Building Bazley's bound for ¹A₁, ³A₁ and ³B₂ in HeH₃³⁺ (75° rhombus, R = 1.5 bohr)

Two electrons move in the continuum around fixed nuclei: H(1), He, H(2) and H(3) go round a rhombus of side R, whose angle at H(1) is 75°, where R = 1.5. In atomic units Ĥ = h₁ + h₂ + 1/r₁₂, with h = −∇²/2 − 1/r_H(1) − 2/r_He − 1/r_H(2) − 1/r_H(3). Energies omit the nuclear repulsion, 2·1/1.5 + 2·2/1.5 + 2/1.826 + 1/2.38 ≈ 5.515. The point group is C2v, with H(1) at (0, 1.19, −0.18), He at (0, 0, 0.73), H(2) at (0, −1.19, −0.18) and H(3) at (0, 0, −1.10). In each of the sectors ¹A₁ (totally symmetric), ³A₁ and ³B₂ (transforming like y), the levels are E₀ ≤ E₁ ≤ …, with each multiplet counted once. Which configurations carry the lower bound on E₀?

Bounds are rounded outwards (lower ones down, upper ones up). Gaps and percentages come from the printed numbers.

The states of h below −0.6 are counted by the eigenvalues above 1 of its Birman–Schwinger kernel. Expanding that in 2024 Sturmians, with a bound on the rest, shows that eigenvalue number 30 is at most 0.967, so there are only 29: 12×a₁ + 7×b₂ + 7×b₁ + 3×a₂. Gaussian orbitals |i⟩ approximate those, and 5×a₁ + 3×b₂ + a₂ + 2×b₁ more, marked °, allow for correlation. Bounds on their residuals prove h ≥ Σ eᵢ|i⟩⟨i| − 0.6(1 − P), where P projects on all 40. These are the main ones used below, with their radius about the centre of charge, their mean inverse distance from each kind of centre (which shows where they sit) and their e:

orbital | √⟨r²⟩ | ⟨1/r_H(1)⟩ | ⟨1/r_He⟩ | ⟨1/r_H(3)⟩ | e
1a₁ | 1.02 | 0.74 | 1.86 | 0.65 | −3.976
2a₁ | 1.40 | 0.73 | 0.94 | 1.13 | −2.722
1b₂ | 1.55 | 0.95 | 0.70 | 0.62 | −2.489
3a₁ | 2.1 | 0.68 | 0.65 | 0.65 | −1.740
4a₁ | 2.3 | 0.52 | 0.60 | 0.60 | −1.570
2b₂ | 2.3 | 0.52 | 0.55 | 0.50 | −1.395
5a₁ | 2.6 | 0.46 | 0.51 | 0.47 | −1.270
6a₁ | 3.0 | 0.39 | 0.44 | 0.48 | −1.222
3b₂ | 3.3 | 0.43 | 0.38 | 0.35 | −1.155
7a₁ | 4.3 | 0.32 | 0.35 | 0.29 | −0.906
12a₁ | 5.4 | 0.24 | 0.26 | 0.28 | −0.706
7b₂ | 5.7 | 0.25 | 0.24 | 0.22 | −0.675
13a₁° | 2.9 | 0.59 | 0.91 | 0.56 | −0.470
10b₂° | 3.0 | 0.68 | 0.68 | 0.53 | −0.149
17a₁° | 2.8 | 0.56 | 1.58 | 0.63 | −0.142

Without repulsion a configuration has its bare energy, the sum of its e. A state with an electron outside P is only known to lie above −3.976 − 0.6 = −4.576, a ceiling on every bound from these orbitals. Bazley's projection restores part of the repulsion: by Cauchy–Schwarz, 1/r₁₂ is at least the operator that is (Q r₁₂ Q)⁻¹ on a set Q of configurations and 0 elsewhere, so that replacement lowers every level. A bound is set either by an eigenvalue of the matrix inside Q or by something left outside. Q starts from the lowest configuration. Each later step adds the lowest one outside if that holds the bound down, and otherwise the one that gains most at that step. The first few give a certificate: with their bare energies D on a diagonal and a rounded matrix M ≥ Q r₁₂ Q, completing squares in D + M⁻¹ − x leaves as many negative ones as there are eigenvalues below x. That is done with the exact M⁻¹ and shown rounded, without terms under 0.0005, and rounding M and x can leave it a little below the table's row for the same configurations. The conclusions use each table's last row, and not these short certificates.

¹A₁ has 17·18/2 (a₁⊗a₁) + 10·11/2 (b₂⊗b₂) + 9·10/2 (b₁⊗b₁) + 4·5/2 (a₂⊗a₂) = 263 configurations. From above, 256 correlated Gaussians give −6.9160, which leaves 1.0360 to recover from bare (1a₁)².

added to Q | its bare energy | bound set by | E₀ ≥ | recovered
(1a₁)² | −3.976 − 3.976 = −7.952 | Q's matrix | −7.083 | 83.9%
1a₁ 3a₁ | −3.976 − 1.740 = −5.716 | Q's matrix | −7.069 | 85.2%
1a₁ 2a₁ | −3.976 − 2.722 = −6.698 | Q's matrix | −7.056 | 86.5%
(2a₁)² | −2.722 − 2.722 = −5.444 | Q's matrix | −7.045 | 87.5%
1a₁ 4a₁ | −3.976 − 1.570 = −5.546 | Q's matrix | −7.040 | 88.0%
1a₁ 13a₁° | −3.976 − 0.470 = −4.446 | Q's matrix | −7.034 | 88.6%
1a₁ 7a₁ | −3.976 − 0.906 = −4.882 | Q's matrix | −7.025 | 89.5%
all 263 |  | Q's matrix | −6.964 | 95.4%

For the first three, with x = −7.057:

rows of M | rows of M⁻¹, to four decimals | diagonal of D + M⁻¹ − x
1.151  −0.224  −0.272 | 0.9278  0.1008  0.1668 | 0.0328
−0.224  2.116  −0.033 | 0.1008  0.4837  0.0283 | 1.8247
−0.272  −0.033  1.533 | 0.1668  0.0283  0.6825 | 1.0415

The quadratic form is about 1.825(v₂ + 0.055v₁ + 0.016v₃)² + 1.041(v₃ + 0.159v₁)² + 0.0011v₁². Outside Q nothing is below 1a₁ 4a₁ at −5.546, so E₀ ≥ −7.057, against the table's −7.056.

³A₁ has 17·16/2 (a₁⊗a₁) + 10·9/2 (b₂⊗b₂) + 9·8/2 (b₁⊗b₁) + 4·3/2 (a₂⊗a₂) = 223 configurations. From above, 256 correlated Gaussians give −6.1122, which leaves 0.5858 to recover from bare 1a₁ 2a₁.

added to Q | its bare energy | bound set by | E₀ ≥ | recovered
1a₁ 2a₁ | −3.976 − 2.722 = −6.698 | Q's matrix | −6.168 | 90.5%
2a₁ 4a₁ | −2.722 − 1.570 = −4.292 | Q's matrix | −6.159 | 92.0%
1a₁ 6a₁ | −3.976 − 1.222 = −5.198 | Q's matrix | −6.155 | 92.7%
1a₁ 17a₁° | −3.976 − 0.142 = −4.118 | Q's matrix | −6.152 | 93.2%
1a₁ 5a₁ | −3.976 − 1.270 = −5.246 | Q's matrix | −6.149 | 93.7%
1a₁ 4a₁ | −3.976 − 1.570 = −5.546 | Q's matrix | −6.147 | 94.1%
1a₁ 12a₁ | −3.976 − 0.706 = −4.682 | Q's matrix | −6.145 | 94.4%
all 223 |  | Q's matrix | −6.122 | 98.3%

For the first three, with x = −6.156:

rows of M | rows of M⁻¹, to four decimals | diagonal of D + M⁻¹ − x
1.886  −0.323  −0.231 | 0.5457  0.0631  0.0382 | 0.0037
−0.323  2.686  0.179 | 0.0631  0.3811  −0.0178 | 2.2451
−0.231  0.179  3.006 | 0.0382  −0.0178  0.3367 | 1.2947

The quadratic form is about 2.245(v₂ + 0.028v₁ − 0.008v₃)² + 1.295(v₃ + 0.030v₁)² + 0.0008v₁². Outside Q nothing is below 1a₁ 3a₁ at −5.716, so E₀ ≥ −6.156, against the table's −6.155.

³B₂ has 17·10 (a₁⊗b₂) + 9·4 (b₁⊗a₂) = 206 configurations. From above, 256 correlated Gaussians give −5.8777, which leaves 0.5873 to recover from bare 1a₁ 1b₂.

added to Q | its bare energy | bound set by | E₀ ≥ | recovered
1a₁ 1b₂ | −3.976 − 2.489 = −6.465 | Q's matrix | −5.935 | 90.2%
1b₂ 3a₁ | −2.489 − 1.740 = −4.229 | Q's matrix | −5.925 | 91.9%
1a₁ 3b₂ | −3.976 − 1.155 = −5.131 | Q's matrix | −5.919 | 93.0%
1a₁ 10b₂° | −3.976 − 0.149 = −4.125 | Q's matrix | −5.915 | 93.6%
1a₁ 7b₂ | −3.976 − 0.675 = −4.651 | Q's matrix | −5.912 | 94.2%
2a₁ 2b₂ | −2.722 − 1.395 = −4.117 | Q's matrix | −5.909 | 94.7%
1b₂ 13a₁° | −2.489 − 0.470 = −2.959 | Q's matrix | −5.907 | 95.0%
all 206 |  | Q's matrix | −5.886 | 98.6%

For the first three, with x = −5.92:

rows of M | rows of M⁻¹, to four decimals | diagonal of D + M⁻¹ − x
1.886  −0.337  −0.330 | 0.5510  0.0647  0.0529 | 0.0060
−0.337  2.761  0.133 | 0.0647  0.3705  −0.0085 | 2.0615
−0.330  0.133  3.274 | 0.0529  −0.0085  0.3111 | 1.1001

The quadratic form is about 2.061(v₂ + 0.031v₁ − 0.004v₃)² + 1.100(v₃ + 0.048v₁)² + 0.0014v₁². Outside Q nothing is below 1a₁ 2b₂ at −5.371, so E₀ ≥ −5.92, against the table's −5.919.

Taking out of the full Q every configuration with an orbital of one symmetry lowers the bounds by:

orbitals | ¹A₁ | ³A₁ | ³B₂
a₁ | 0.988 (to bare (1a₁)²) | 0.576 (to bare 1a₁ 2a₁) | 0.579 (to bare 1a₁ 1b₂)
b₂ | 0.018 | 0.004 | 0.579 (to bare 1a₁ 1b₂)
b₁ | 0.013 | 0.002 | 0.003
a₂ | 0.001 | under 0.001 | 0.003

The full bounds took 20 s. In the vector that attains each (uncertified), the slack comes from the projected repulsion and from replacing h by e. Those two parts reach from the unrounded bound up to that vector's own true energy, and so need not add up to the gap to the Gaussians' upper bound. That gap is also given relative to the ionization energy (the ion's ground energy, from a separate trial function, less this level's upper bound: −3.975 + 6.916 = 2.941 for ¹A₁, −3.975 + 6.112 = 2.137 for ³A₁, −3.975 + 5.877 = 1.902 for ³B₂).

sector | leading weights | true − projected repulsion | ⟨h₁ + h₂⟩ − bare | gap
¹A₁ | (1a₁)² 0.950, 1a₁ 2a₁ 0.033, 1a₁ 3a₁ 0.0054 | 0.9528 − 0.9002 = 0.0526 | 0.0046 | 0.0480 (1.6%)
³A₁ | 1a₁ 2a₁ 0.990, 1a₁ 4a₁ 0.0029, 1a₁ 6a₁ 0.0016 | 0.5642 − 0.5588 = 0.0054 | 0.0045 | 0.0098 (0.46%)
³B₂ | 1a₁ 1b₂ 0.988, 1a₁ 3b₂ 0.0046, 1b₂ 3a₁ 0.0016 | 0.5646 − 0.5589 = 0.0057 | 0.0033 | 0.0083 (0.44%)